Order of two Bloch levels at Γ in a tetragonal lattice with space group P4₁2₁2

A particle in the infinite continuum has H = −∇² + V, with

V = −2 C₁ − 2 C₂
C₁ = sin(x + y) cos z − sin(x − y) sin z
C₂ = sin 2x sin y + sin x sin 2y

The coordinates are the phases bᵢ·r of the cell's reciprocal basis, so ∇² = ∂x² + ∂y² + 1.5∂z², with energies in units of ħ²b₁²/2m. Reciprocal vectors G = (h, j, l) have integer entries, and |G|² = h² + j² + 1.5l².

At Bloch vector k = (0, 0, 0), sector A is odd under (x, y, z) → (−x + π, y + π, −z + π/2) and (−y, −x, −z + π). Sector B is odd under (−x, −y, z + π) and (−x + π, y + π, −z + π/2). Bound their lowest levels, E_A and E_B, and Δ = E_B − E_A.

Bounds are rounded outwards (lower ones down, upper ones up), and each term in a sum's upper bound is rounded up. Percentages, and bounds on Δ for this V, come from the printed numbers.

Term by term V ≥ −(2×2 + 2×2) = −8, and subdividing the cell proves V ≥ v = −5.

Sector A has symmetrized waves of kinetic energy 1, 2.5, 3.5, …, of which four are needed.

function | kinetic energy t | mean square
f₁ = cos x − cos y | 1 | 1
f₂ = sin x cos z − sin x sin z − sin y cos z − sin y sin z | 2.5 | 1
f₃ = sin(2x + y) cos z − sin(2x − y) sin z − sin(x + 2y) cos z + sin(x − 2y) sin z | 6.5 | 1
f₄ = sin 3x sin y − sin x sin 3y | 10 | 1/2

C₁f₁ = −(1/2) f₂ + (1/2) f₃
C₂f₁ = (1/2) f₄
Vf₁ = f₂ − f₃ − f₄

So f₁ has energy θ = 1, and squared couplings (after normalization) w₂ = 1² = 1, w₃ = 1² = 1 and w₄ = 1²/2 = 0.5. Orthogonal to f₁, H ≥ t + v ≥ 2.5 − 5 = −2.5. By the Schur complement, any E below −2.5 with Σ w/(t + v − E) ≤ θ − E is a lower bound. At E = −2.79 the sum is 1/0.29 + 1/4.29 + 0.5/7.79 ≤ 3.449 + 0.234 + 0.065 = 3.748, and θ − E = 3.79, so E_A ≥ −2.79. Temple's inequality gives nothing from f₁, since −2.5, the bound on the sector's second level, doesn't exceed θ. V averages 0 in f₂, so f₁ + u f₂ has energy (1 + 2 u + 2.5 u²)/(1 + u²), and u = −0.5 gives E_A ≤ 0.50.

Sector B starts at t = 1, 1.5, 2, …, of which seven are needed.

function | t | mean square
g₁ = sin y | 1 | 1/2
g₂ = sin x cos y | 2 | 1/4
g₃ = cos x cos z + cos x sin z | 2.5 | 1/2
g₄ = sin 2x | 4 | 1/2
g₅ = cos(x + 2y) cos z + cos(x − 2y) sin z | 6.5 | 1/2
g₆ = sin 2x cos 2y | 8 | 1/4
g₇ = sin x cos 3y | 10 | 1/4

C₁g₁ = (1/2) g₃ − (1/2) g₅
C₂g₁ = (1/2) g₂ + (1/2) g₄ − (1/2) g₆ − (1/2) g₇
Vg₁ = −g₂ − g₃ − g₄ + g₅ + g₆ + g₇

Here θ = 1, and w₂ = 1²/2 = 0.5, w₃ = 1² = 1, w₄ = 1² = 1, w₅ = 1² = 1, w₆ = 1²/2 = 0.5 and w₇ = 1²/2 = 0.5. E must stay below 1.5 − 5 = −3.5. At E = −3.51 the sum is 0.5/0.51 + 1/1.01 + 1/2.51 + 1/5.01 + 0.5/6.51 + 0.5/8.51 ≤ 0.981 + 0.991 + 0.399 + 0.200 + 0.077 + 0.059 = 2.707, and θ − E = 4.51, so E_B ≥ −3.51. Temple fails, as −3.5 ≤ θ. V averages 0 in g₃, so g₁ + u g₃ has energy (1 − 2 u + 2.5 u²)/(1 + u²), and u = 0.5 gives E_B ≤ 0.50.

So far −4.01 ≤ Δ ≤ 3.29, which leaves the order open. Now let P project on a sector's n functions of least kinetic energy, listed above or not. Ritz's upper bound ignores the rest. Schur's lower bound keeps the couplings to them, but lowers V to −5 among them. Aronszajn's lowers W = V + 5 ≥ 0 to WP(PWP)⁻¹PW, and also bounds the second level, which Temple's inequality needs.

sector | n | Ritz (upper) | Schur | Aronszajn | Temple | (upper − best lower)/splitting | time
A | 1 | 1.00 | −2.79 | −2.59 | no bound | 538% | 4 ms
A | 3 | 0.47 | −0.63 | −0.41 | no bound | 132% | 4 ms
A | 7 | 0.31 | 0.03 | 0.07 | −0.56 | 36% | 5 ms
A | 16 | 0.188 | 0.166 | 0.167 | 0.081 | 3.1% | 5 ms
A | 36 | 0.1758 | 0.1737 | 0.1737 | 0.1553 | 0.31% | 8 ms
A | 80 | 0.174113 | 0.174096 | 0.174096 | 0.173804 | 0.0025% | 18 ms
A | 176 | 0.17409846 | 0.17409841 | 0.17409841 | 0.17409724 | 7.5×10⁻⁶% | 67 ms
B | 1 | 1.00 | −3.51 | −3.51 | no bound | 676% | 4 ms
B | 3 | 0.36 | −2.86 | −2.60 | no bound | 444% | 5 ms
B | 7 | 0.12 | −1.84 | −1.42 | no bound | 231% | 5 ms
B | 16 | −0.30 | −0.66 | −0.61 | −3.33 | 46% | 6 ms
B | 38 | −0.459 | −0.509 | −0.505 | −0.988 | 6.9% | 10 ms
B | 87 | −0.4916 | −0.4931 | −0.4930 | −0.5236 | 0.21% | 25 ms
B | 193 | −0.492787 | −0.492804 | −0.492803 | −0.493431 | 0.0024% | 93 ms
B | 315 | −0.49280105 | −0.49280172 | −0.49280171 | −0.49283541 | 9.9×10⁻⁵% | 0.3 s

Hence −0.66690017 ≤ Δ ≤ −0.66689946, and B is lower. Among all the levels at this k (uncertified), E_A is band 5 and E_B is shared by bands 2 and 3.

First-order perturbation theory gives Δ = 0, missing the splitting. Second order gives 1 − 1/1.5 − 1/5.5 − 0.5/9 ≈ 0.096 for A, which is provably too low, by about 12% of |Δ|. For B it gives 1 − 0.5/1 − 1/1.5 − 1/3 − 1/5.5 − 0.5/7 − 0.5/9 ≈ −0.809, which is provably too low, by about 47% of |Δ|.

By Hellmann–Feynman, ⟨C⟩ is a level's slope in that term's amplitude. Every term has mean 0 in f₁ and g₁. The means in the converged states are uncertified, and the last column is proved.

term | mean in state A | in state B | Δ without the term
C₁ | 0.61 | 0.59 | [−0.700, −0.699]
C₂ | 0.16 | 0.64 | [−0.000001, 0.000001]